Cutting a 12-site piece of the triangular lattice into fragments: lower bounds in the Hubbard model

The sites, with one orbital each, lie on a triangular grid:

           1
 2   3   4   5   6       7
   8           9  10  11  12

The 16 nearest-neighbour bonds are 2–3–4–5–6, 9–10–11–12, 1–4, 1–5, 2–8, 3–8, 5–9, 6–9, 6–10, 7–11 and 7–12. The Hamiltonian is H = −t Σ hᵢⱼ + U Σ nᵢ↑nᵢ↓, where hᵢⱼ = Σσ (c†ᵢσ cⱼσ + h.c.) hops along a bond. Here t = 1 and U = 3, so energies are in units of t.

We bound E₀, the lowest energy of this finite lattice model with 10 electrons, using interacting pieces of at most six sites.

Bounds are rounded outwards (lower ones down, upper ones up), unless marked “about”. Gaps and percentages come from the printed numbers.

From above, the best determinant found, which breaks spin symmetry with |n↑ − n↓| up to 0.64, gives −10.788 and a Lanczos vector of spin 0 over 627,264 determinants gives E₀ ≤ −12.165, with a hopping energy of −15.7. For a lower bound, put xᵢ = nᵢ − 1 and qᵢ = xᵢ²/2. Since Σxᵢ = −2, the on-site terms equal 3Σqᵢ − 3, and any multiple μ(Σxᵢ + 2) can be subtracted. If H is cut into pieces, E₀ is at least the sum of their lowest eigenvalues, each taken over all electron numbers N and spins S (Anderson's bound).

Start with the stars (a site and its neighbours). A piece that lies inside a larger one is dropped. Each term is shared equally among those of the six pieces that contain it. Here μ = 0, which leaves a constant of −3. Like pieces share a row.

piece | how many | N, S | energy ≥
−(1/2)(h₁₄ + h₁₅ + h₃₄ + h₄₅) + (3/2)(q₁ + q₃) + q₄ + q₅ | 1 | 4, 0 | −1.431
−(1/2)(h₁₄ + h₁₅ + h₄₅ + h₅₆ + h₅₉) − (1/3)h₆₉ + (3/2)q₁ + q₄ + q₅ + q₆ + q₉ | 1 | 4, 0 | −2.070
−(h₂₃ + h₂₈ + h₃₈) − (1/2)h₃₄ + 3(q₂ + q₈) + (3/2)q₃ + q₄ | 2 | 4, 0 | −2.342
−(1/2)(h₅₆ + h₅₉ + h₆,₁₀ + h₉,₁₀) − (1/3)h₆₉ + q₅ + q₆ + q₉ + q₁₀ | 1 | 3, 1/2 | −1.484
−(1/3)h₆₉ − (1/2)(h₆,₁₀ + h₉,₁₀ + h₁₀,₁₁) + q₆ + q₉ + q₁₀ + (3/2)q₁₁ | 1 | 4, 0 | −1.244

So E₀ ≥ −3 − 1.431 − 2.070 − 2×2.342 − 1.484 − 1.244 = −13.913. The pieces' ground states disagree: ⟨h₁₄⟩ is 0.55 in {1, 3, 4, 5} but 1.51 in {1, 4, 5, 6, 9} (the symmetry-averaged trial state has 1.34), and ⟨q₆⟩ is 0.142 in {6, 9, 10, 11} but 0.252 in {5, 6, 9, 10} (the trial state has 0.201). Moving a little of a term to the piece where it contributes the higher energy raises the sum.

The next table tunes the shares, then adds a free-electron piece that spans the whole graph (its minimum is −Σ|one-electron levels|), and then lets overlapping pieces trade terms Sᵢ·Sⱼ, xᵢxⱼ and longer hops that cancel in the sum. Each entry has its own tuned μ.

pieces | how many | sites in each | equal | tuned | free piece | trades | gap/hopping energy | seconds
bonds | 16 | 2 | −22.540 | −22.310 | −15.301 | −15.301 | 20% | 1.0
stars | 6 | 4–5 | −13.873 | −13.067 | −13.059 | −12.804 | 4.1% | 2.0
connected triples | 19 | 3 | −17.869 | −15.128 | −13.949 | −13.785 | 10% | 1.9
connected sets of four | 25 | 4 | −17.346 | −13.133 | −13.098 | −12.819 | 4.2% | 5.6
bonds with all their neighbours | 5 | 5–6 | −13.350 | −12.436 | −12.436 | −12.372 | 1.3% | 19

For the bonds with all their neighbours, the three steps remove 77%, 0% and 5% of the equal shares' gap. Without the free piece, the tuned bonds do worse than simply dropping U, which gives about −17.09.

Here is a whole certificate on the bonds with all their neighbours, with the shares from the column “tuned” rounded. Here μ = −0.1, which leaves a constant of −2.8. Two pieces are left with no terms. A piece's slack is its mean in the trial state less its bound.

piece | copies | N, S | energy ≥ | slack
−0.75h₁₄ − 0.3h₁₅ − (h₂₃ + h₂₈ + h₃₄ + h₃₈) − 0.55h₄₅ + 1.6q₁ + 3(q₂ + q₃ + q₈) + 2.8q₄ − 0.05x₁ + 0.1(x₂ + x₃ + x₈) + 0.15x₄ − 0.2x₅ | 1 | 6, 0 | −3.404 | 0.057
−0.25h₁₄ − 0.7h₁₅ − 0.45h₄₅ − (h₅₆ + h₅₉) − 0.85h₆₉ − 0.6(h₆,₁₀ + h₉,₁₀) + 1.4q₁ + 0.2q₄ + 3q₅ + 2.6(q₆ + q₉) + 0.45q₁₀ + 0.15x₁ − 0.05x₄ + 0.3x₅ + 0.1(x₆ + x₉) − 0.15x₁₀ | 1 | 5, 1/2 | −3.248 | 0.147
−0.15h₆₉ − 0.4(h₆,₁₀ + h₉,₁₀) − (h₇,₁₁ + h₇,₁₂ + h₁₀,₁₁ + h₁₁,₁₂) + 0.4(q₆ + q₉) + 3(q₇ + q₁₁ + q₁₂) + 2.55q₁₀ + 0.1(x₇ + x₁₁ + x₁₂) + 0.25x₁₀ | 1 | 5, 1/2 | −3.005 | 0.088

So E₀ ≥ −2.8 − 3.404 − 3.248 − 3.005 = −12.457. The slacks add up to 0.292, which is this certificate's gap, and 50% of that lies in the piece on {1, 4, 5, 6, 9, 10}. The best entry in the table of all the cuts gives −12.372 ≤ E₀ ≤ −12.165.